Extended Bose–Hubbard model on the hyperkagome lattice at filling 1

Each site of the infinite hyperkagome lattice (corner-sharing triangles in three dimensions) holds any number of bosons, n = b†b. A site has 4 neighbours.
H = −Σ_⟨ij⟩ K_ij + Σ_⟨ij⟩ n_i n_j + Σ u_i, with K_ij = b_i†b_j + h.c. and u = (3/2)n(n − 1).
Bound e, the lowest energy per site at mean density ⟨n⟩ = 1.

Bounds and percentage ranges are rounded outwards (lower ends down, upper ends up). Gaps and other percentages come from the printed numbers.

Anderson's bound writes H as a sum of overlapping cluster Hamiltonians h, each at least its lowest level. Single bonds need no chemical potential here. Each h conserves N = Σ n, so small N can be diagonalized (levels at or near the minimum are rounded down, to certified floors). For the tail of large N, h is bounded by a sum of one-site floors, since ±K_ij ≤ n_i + n_j, and n_i n_j ≥ 0.
A bond has h = −K₁₂ + n₁n₂ + ¼(u₁ + u₂). On |1, 1⟩, |2, 0⟩ (symmetrized) it is [1, −2; −2, 3/4]. For N = 0…6 the lowest levels are 0, −1, −1.129, −0.387, 1.223, 3.702, 7.047. For whole n the floor is 0.375n² − 1.375n ≥ n − 3.75 on each end, so h ≥ N − 7.5, which is at least −0.5 from N = 7 on. So e ≥ 2 × (−1.129) ≥ −2.258.

For the star of bonds around a site, let h be 0.73u − 1.35n at the centre, plus the mean of 0.27u − 0.52n − 2K + 2n n_centre over its 4 neighbours. For N = 0…8 the lowest levels are 0, −1.911, −2.698, −3.039, −3.167, −3.1681, −3.083, −2.931, −2.723, and none is below −2.465 from there to N = 32. For whole n the floor is 1.095n² − 4.445n ≥ n − 6.51 on the centre and 0.10125n² − 0.73125n ≥ n − 7.38 on each of 4 tips, so h ≥ N − 36.03, which is at least −3.03 from N = 33 on. The stars add up to H with u replaced by u − 1.87n, so e ≥ 1.87 − 3.1681 ≥ −1.299.

Trial states bound e from above. The best Gutzwiller product of one-site states that was found has probabilities P(0), P(1), … ≈ 0.282, 0.476, 0.205, 0.034, 0.003, <0.001, … with |⟨b⟩| = 0.97. From its unrounded amplitudes, on-site energy 0.976, neighbours' interaction 2 and hopping −3.793 give e ≤ −0.817. Products of clusters of 2 sites, holding 1/4 of the bonds, give −0.869. Those of 3 sites, holding 1/2 of the bonds, give −0.933.

In the table, a cluster's bonds first have equal weights within a class, each with its share of its ends. Then each u, n, K_ij and n_i n_j gets its own weight. The chemical potential is optimized for every entry. Sectors up to the listed N are certified one by one, on symmetric states, which hold the lowest level by Perron–Frobenius. A star's rim is the bonds among its tips. Gaps from the reweighted bounds to −0.933 are relative to T = 3.79, the size of the hopping energy in the cluster product.
clusters | sites | N ≤ | states in the largest sector | e ≥ (equal) | e ≥ (reweighted) | gap | seconds
bonds | 2 | 24 | 13 | −2.258 | −2.258 | 35% | 0.08
triangles | 3 | 11 | 16 | −1.684 | −1.684 | 20% | 0.05
stars | 5 | 37 | 5615 | −1.326 | −1.299 | 9.7% | 4
stars with their rims | 5 | 37 | 14015 | −1.397 | −1.299 | 9.7% | 14

Once averaged over the lattice's symmetries, a state has the same ⟨n⟩, ⟨u⟩ and ⟨K⟩ throughout each class, and reweighting exploits that. The optimum of the equally weighted stars has these uncertified averages:
part | averages | its best share of the class's u or K
α: 1 site of degree 4 | ⟨n⟩ = 1.00, ⟨u⟩ = 1.06 | 0.73
β: 4 sites of degree 1 | ⟨n⟩ = 1.00, ⟨u⟩ = 0.82 | 0.27
4 bonds α–β | ⟨K⟩ = 1.95 | 1.00
After reweighting, ⟨u⟩ = 0.94 on sites and ⟨K⟩ = 1.96 on bonds. Leaving the weights of n or of u unoptimized gives −1.308 or −1.326. With all weights free, also making equivalent sites agree on every P(n) up to n = 4 adds nothing visible. At the reweighted optimum (−1.299) the 5-site cluster has N = 5, and P(n) ≈ 0.276, 0.481, 0.210, 0.031, 0.002, <0.001, … on a site of degree 4, against 0.283, 0.474, 0.207, 0.034, 0.002, <0.001, … in the cluster product. Thus −1.299 ≤ e ≤ −0.933, and the Gutzwiller bound is too high by 3.0% to 13% of T.

With the hopping scaled by s, using reweighted triangles:
s | e ≥ | Gutzwiller e ≤ | its largest |⟨b⟩|
1/4 | 1.276 | 1.799 | 0.80
1/2 | 0.301 | 1.017 | 0.93
3/4 | −0.689 | 0.120 | 0.96
5/4 | −2.681 | −1.773 | 0.98
3/2 | −3.679 | −2.740 | 0.99
2 | −5.676 | −4.695 | 0.99
As e is concave in s, the true hopping energy at s = 1 is at least (−5.676 + 0.933)/1 = −4.743 and at most (−0.933 − 1.276)/0.75 < −2.945.